Local-energy lower bounds in the ¹Pᵉ sector of charges −1, −1, +3/2 with masses 1, 1, 8

Particles 1, 2 and 3 have charges −1, −1, +3/2 and masses 1, 1, 8, and move in continuous space. The first two are identical, with spin ½. With ħ = 1,
H = p₁²/2 + p₂²/2 + p₃²/16 − 1.5/r₁ − 1.5/r₂ + 1/r₁₂,
where r₁ and r₂ are measured from particle 3 and p₃ = −p₁ − p₂.
The ¹Pᵉ sector has L = 1, even parity and symmetry in the positions of 1 and 2. It has no s orbitals, so its continuum starts at E∞ = −0.25, the 2p energy of the pair (1, 3), whose reduced mass is 8/9. Bound the bottom E₁ of its spectrum from below without knowing any higher level, with gaps relative to the binding energy B = E∞ − E₁.

Bounds and the final range are rounded outwards (lower ends down, upper ends up). Gaps come from the printed numbers.

Barta's inequality. Every function of the sector with L_z = 1 is A times a function of r₁, r₂, r₁₂, with wⱼ = xⱼ + iyⱼ and A = w₁z₂ − z₁w₂. Exchange symmetry forces a node on r₁ = r₂. Take φ = N exp(−S) with N = A(r₂² − r₁²), which needn't be normalizable. Writing ψ = φf gives ⟨H⟩ = ∫ |φ|² Σᵢ|∇ᵢf|²/(2mᵢ) + ⟨Hφ/φ⟩, so E₁ is at least the infimum of the local energy Hφ/φ = V + Σᵢ(ΔᵢS − |∇ᵢS|² + 2∇ᵢS·∇ᵢN/N)/(2mᵢ), as the kinetic energy annihilates N. The poles of the potential V cancel if S's slope in each distance is exactly that pair's reduced mass times its attraction, divided by 1 plus the order of N's zero where that pair meets, here (8/9) × 1.5/2 and −0.5 × 1/3. That gives S₀ = (2/3)r₁ + (2/3)r₂ − (1/6)r₁₂ and, with θᵢ the angle at particle i,
Hφ/φ = −19/36 + (1/9) cos θ₁ + (1/9) cos θ₂ − (1/18) cos θ₃ + (1.5 + (1/6) cos θ₃)/(r₁ + r₂),
whose last term is positive and vanishes far out. The rest is least on a straight line, since a stationary triangle would need all three cosines' coefficients to share a strict sign. With particle 1, 2 or 3 in the middle it is −7/12, −7/12 or −0.25, so E₁ ≥ −7/12. Dropping the repulsion and p₃² gives −0.40625, which is better. From above, 142 Hylleraas terms give E₁ ≤ −0.2713972, which sets the scale B ≈ 0.02140.

Cubic corrections. Take S = S₀ + P/(ℓ² + r₁² + r₂²) with ℓ = 10, where the cubic P leaves those slopes unchanged wherever two particles meet. Hφ/φ is concave in P, so the best P solves a convex problem. Its terms were dropped one at a time, always the one least missed on a sample of triangles. The table admits them in the reverse order, and gives the best bound so far:
term added | E₁ ≥ | gap/B
(r₁ + r₂)(r₁r₂ − r₁₂²) | −0.489 | 10
(r₁³ + r₂³) | −0.3586 | 4.1
r₁₂² | −0.3434 | 3.4
r₁₂³ | −0.3364 | 3.0
[r₁r₂(r₁ + r₂ − r₁₂) + r₁₂(r₁² + r₂²)/2] | −0.3255 | 2.5
(r₁² + r₂²) | −0.3223 | 2.4
With all the terms, ℓ = 4 gives −0.3354, ℓ = 40 gives −0.3403 and ℓ = 80 gives −0.373.

Certificates. Clearing denominators turns Hφ/φ − E into a polynomial of degree 12, and its Bernstein coefficients are checked to be nonnegative on boxes of size and shape that cover all triangles, however large. With P's coefficients rounded, which can cost a little,
P = −0.12(r₁ + r₂)(r₁r₂ − r₁₂²) proves E₁ ≥ −0.492;
P = −0.22(r₁³ + r₂³) − 0.085(r₁ + r₂)(r₁r₂ − r₁₂²) proves E₁ ≥ −0.3591;
P = 0.374r₁₂² − 0.401(r₁³ + r₂³) − 0.0883r₁₂³ − 0.175(r₁ + r₂)(r₁r₂ − r₁₂²) + 0.103[r₁r₂(r₁ + r₂ − r₁₂) + r₁₂(r₁² + r₂²)/2] proves E₁ ≥ −0.3255. On a few triangles, the local energy of S₀ compares as follows with that for the last P, whose three parts use the unrounded slopes:
r₁, r₂, r₁₂ | Hφ/φ for S₀ | S's three slopes | V | terms linear in S | quadratic term | Hφ/φ
3, 6, 6 | −0.245 | 0.603, 0.433, −0.0679 | −0.583 | 0.579 | −0.287 | −0.291
3, 6, 9 | −0.102 | 0.638, 0.469, −0.0695 | −0.639 | 0.626 | −0.243 | −0.256
6, 30, 30 | −0.371 | 0.695, 0.202, 0.0184 | −0.2667 | 0.2824 | −0.3012 | −0.2855
9, 12, 15 | −0.301 | 0.484, 0.323, 0.0251 | −0.225 | 0.144 | −0.205 | −0.286
12, 15, 3 | −0.522 | 0.465, 0.338, −0.106 | 0.108 | −0.079 | −0.230 | −0.201
18, 24, 30 | −0.337 | 0.477, 0.283, 0.0602 | −0.113 | 0.065 | −0.207 | −0.255

What holds the cubic bound down at ℓ = 10. The dual optimum (uncertified) is a distribution over the triangles where Hφ/φ is least, here with r₁ ≤ r₂. Each row merges nearby triangles and shows the heaviest:
weight | r₁, r₂, r₁₂
36% | 8.0, 8.0, 14.5
26% | infinitely large, as ≈ 0 : 1.00 : 1.00 (flat)
19% | infinitely large, as 0.22 : 0.84 : 1.00
14% | 1.67, 8.33, 6.66 (flat)
5% | 2.15, 7.72, 5.57 (flat)
< 1% | all others

Higher degrees. Take S = S₀ + P/(ℓ² + r₁² + r₂²)ⁿ, with P of degree 2n + 1 and ℓ from a coarse scan:
n | coefficients | ℓ | E₁ ≥ | gap/B | seconds
1 | 6 | 10 | −0.3223 | 2.4 | 0.4
2 | 23 | 20 | −0.27514 | 0.17 | 2
3 | 55 | 10 | −0.272248 | 0.040 | 10
4 | 106 | 10 | −0.2714919 | 0.0044 | 60
So −0.2714919 ≤ E₁ ≤ −0.2713972. The binding energy lies between 0.0213972 and 0.0214919.